A Jastrow factor for the transverse-field Ising model on an infinite comb

Each site has a spin ½ with Pauli matrices X, Y, Z, and a string is a product of these. H is the sum of h over all shifts of the site numbers by multiples of 2. Enclose the ground-state energy per cell, e₀, for
  (a) h = −2Z₁Z₂ − 2Z₁Z₃ − 2X₁ − X₂
  (b) h = −Z₁Z₂ − 3Z₁Z₃ − 3X₁ − 5X₂
  (c) h = −4Z₁Z₂ − Z₁Z₃ − 2X₁ − 2X₂
  (d) h = −Z₁Z₂ − Z₁Z₃ − 5X₁ − 5X₂

Bounds are rounded outwards (lower ones down, upper ones up). Percentages come from the rounded numbers as printed.

(a) Call a bond broken if its ZZ term is positive, and let ψ be the product of a factor x for each broken bond. No off-diagonal element of H is positive, so the least value of Hψ/ψ is a lower bound (Barta). Flipping a spin multiplies ψ by x for each of its bonds that breaks, and by 1/x for each that heals. Divide the size of each ZZ coupling into shares for its first and second site. Then Hψ/ψ is a sum over sites of a field term, the coefficient of X times those factors, and a bond term, the shares of the broken bonds minus those of the others. Each site can be minimized separately. Take
bond | x | shares of its two sites
1–2 | 1/2 | 5/4, 3/4
1–3 | 4/5 | 1, 1
Each line names a site's bonds, up to shifts, and gives its field term plus its bond term for every pattern, in binary order with 1 for broken (00, 01, 10, 11 for two bonds):
  site 1 (1–3, 1–2, 1–3), x = (4/5, 1/2, 4/5), shares (1, 5/4, 1): −16/25 − 13/4, −1 − 5/4, −64/25 − 3/4, −4 + 5/4, −1 − 5/4, −25/16 + 3/4, −4 + 5/4, −25/4 + 13/4; least −389/100
  site 2 (1–2), x = (1/2), shares (3/4): −1/2 − 3/4, −2 + 3/4; least −5/4
So e₀ ≥ −389/100 − 5/4 = −5.14.

For an upper bound, take these blocks side by side (unnormalized, with Z = 1 on ↑), repeated every two sites:
  |↑⟩ + 6|↓⟩ on site 1, with ⟨X₁⟩ = 12/37, ⟨Z₁⟩ = −35/37
  |↑⟩ + 4|↓⟩ on site 2, with ⟨X₂⟩ = 8/17, ⟨Z₂⟩ = −15/17
A term's mean is the product of its parts' means in the blocks. This gives ⟨h⟩ = −2·(−35/37)·(−15/17) − 2·(−35/37)·(−35/37) − 2·(12/37) − 8/17 ≤ −4.5781.

Hence −5.14 ≤ e₀ ≤ −4.5781, a gap of 12% of the trial energy's depth below the spectrum's mean (at 0). A ring of 12 sites gives −4.597 (uncertified).

(b) Take
bond | x | shares of its two sites
1–2 | 6/7 | 1/4, 3/4
1–3 | 2/3 | 3/2, 3/2
The site terms are
  site 1 (1–3, 1–2, 1–3), x = (2/3, 6/7, 2/3), shares (3/2, 1/4, 3/2): −8/7 − 13/4, −18/7 − 1/4, −14/9 − 11/4, −7/2 + 1/4, −18/7 − 1/4, −81/14 + 11/4, −7/2 + 1/4, −63/8 + 13/4; least −37/8
  site 2 (1–2), x = (6/7), shares (3/4): −30/7 − 3/4, −35/6 + 3/4; least −61/12
So e₀ ≥ −37/8 − 61/12 = −233/24 ≥ −9.7084.

For an upper bound, take these blocks side by side, repeated every two sites:
  |↑⟩ + 4|↓⟩ on site 1, with ⟨X₁⟩ = 8/17, ⟨Z₁⟩ = −15/17
  5|↑⟩ + 6|↓⟩ on site 2, with ⟨X₂⟩ = 60/61, ⟨Z₂⟩ = −11/61
This gives ⟨h⟩ = −(−15/17)·(−11/61) − 3·(−15/17)·(−15/17) − 3·(8/17) − 5·(60/61) ≤ −8.8245.

Hence −9.7084 ≤ e₀ ≤ −8.8245, a gap of 10% of the trial energy's depth below the spectrum's mean (at 0). A ring of 12 sites gives −8.942.

(c) Take
bond | x | shares of its two sites
1–2 | 2/5 | 2, 2
1–3 | 7/8 | 1/2, 1/2
The site terms are
  site 1 (1–3, 1–2, 1–3), x = (7/8, 2/5, 7/8), shares (1/2, 2, 1/2): −49/80 − 3, −4/5 − 2, −245/64 + 1, −5 + 2, −4/5 − 2, −256/245 − 1, −5 + 2, −320/49 + 3; least −289/80
  site 2 (1–2), x = (2/5), shares (2): −4/5 − 2, −5 + 2; least −3
So e₀ ≥ −289/80 − 3 = −6.6125.

For an upper bound, take the state, repeated every two sites:
  4|↑↑⟩ + |↑↓⟩ + |↓↑⟩ + |↓↓⟩ on sites 1 and 2, with ⟨X₁⟩ = ⟨X₂⟩ = 10/19, ⟨Z₁⟩ = ⟨Z₁Z₂⟩ = 15/19
This gives ⟨h⟩ = −4·(15/19) − (15/19)·(15/19) − 2·(10/19) − 2·(10/19) = −2125/361 ≤ −5.8864.

Hence −6.6125 ≤ e₀ ≤ −5.8864, a gap of 12% of the trial energy's depth below the spectrum's mean (at 0). A ring of 12 sites gives −5.945.

(d) Take
bond | x | shares of its two sites
1–2 | 7/8 | 1/2, 1/2
1–3 | 7/8 | 1/2, 1/2
The site terms are
  site 1 (1–3, 1–2, 1–3), x = (7/8, 7/8, 7/8), shares (1/2, 1/2, 1/2): −1715/512 − 3/2, −35/8 − 1/2, −35/8 − 1/2, −40/7 + 1/2, −35/8 − 1/2, −40/7 + 1/2, −40/7 + 1/2, −2560/343 + 3/2; least −4091/686
  site 2 (1–2), x = (7/8), shares (1/2): −35/8 − 1/2, −40/7 + 1/2; least −73/14
So e₀ ≥ −4091/686 − 73/14 = −3834/343 ≥ −11.1779.

For an upper bound, take the state, repeated every two sites:
  7|↑↑⟩ + 6|↑↓⟩ + 6|↓↑⟩ + 7|↓↓⟩ on sites 1 and 2, with ⟨X₁⟩ = ⟨X₂⟩ = 84/85, ⟨Z₁⟩ = 0, ⟨Z₁Z₂⟩ = 13/85
This gives ⟨h⟩ = −13/85 − 5·(84/85) − 5·(84/85) = −853/85 ≤ −10.0352.

Hence −11.1779 ≤ e₀ ≤ −10.0352, a gap of 11% of the trial energy's depth below the spectrum's mean (at 0). A ring of 12 sites gives −10.101.